Two-photon Rabi model: can a converged truncation be trusted?

A doublet (σz = ±1, σ₊ = σ₋† = |↑⟩⟨↓|) couples to an untruncated oscillator a. In units of a's quantum,
H = a†a + 10σz + 0.51(a² + a†²)(σ₊ + σ₋).
Among the states that H connects to |0,↓⟩ (no quanta), the lowest level seems to settle when a few are kept. Is that plateau the sector's ground energy?

Bounds are rounded outwards (lower ones down, upper ones up).

a²σ₊ annihilates |0,↓⟩, and a†²σ₊ and a†²σ₋ alternately generate |0,↓⟩, |2,↑⟩, |4,↓⟩, |6,↑⟩, |8,↓⟩, …. In this chain d(n) = ⟨n|H|n⟩ and β(n) = ⟨n−1|H|n⟩², counting sites from 0.
|4j,↓⟩: d(2j) = 4j − 10, β(2j) = 0.2601(4j)(4j−1).
|4j+2,↑⟩: d(2j+1) = (4j+2) + 10 = 4j + 12, β(2j+1) = 0.2601(4j+2)(4j+1).
Thus d = −10, 12, −6, 16, −2, 20, 2, 24, … and β = 0, 0.5202, 3.1212, 7.803, 14.5656, 23.409, 34.3332, 47.3382, ….

Cut after sites 1, 2, 3, 4, 6 and 8, the chain gives the upper bounds −10.02362009, −10.02448123, −10.02455327, −10.02455916, −10.02455993 and −10.02455995.

Further along, a flat wave of alternating sign has about this energy:
n | (d(n) + d(n+1))/2 | β(n+1) | β(n+2) | mean d minus both √β
4 | 9 | 23.409 | 34.3332 | −1.70
20 | 41 | 447.8922 | 492.1092 | −2.35
100 | 201 | 10560.5802 | 10771.2612 | −5.55
400 | 801 | 167088.7602 | 167923.6812 | −17.5
2000 | 4001 | 4164721.7202 | 4168885.9212 | −81.5

Far out, d grows as 4j and √β as 2.04j. Put the amplitudes 1, −1, … on the 100 sites from n = 2j, which have 99 links between them. The energy is (Σd − 2Σ√β)/100:
j | Σd | Σ√β ≥ | energy ≤
50 | 29900 | 15121.73 | −3.4
250 | 109900 | 55513.74 | −11.2
500 | 209900 | 106003.75 | −21.0
1000 | 409900 | 206983.75 | −40.6
5000 | 2009900 | 1014823.75 | −197.4
Its leading term is (4 − 198·2.04/100)j ≈ −0.0392j, which tends to −∞. So H has no lower bound in this sector, and −10.02455995 is not a ground-state energy.

Longer cuts give −10.02455995 after site 180, −10.83 after site 300 and −22 after site 600.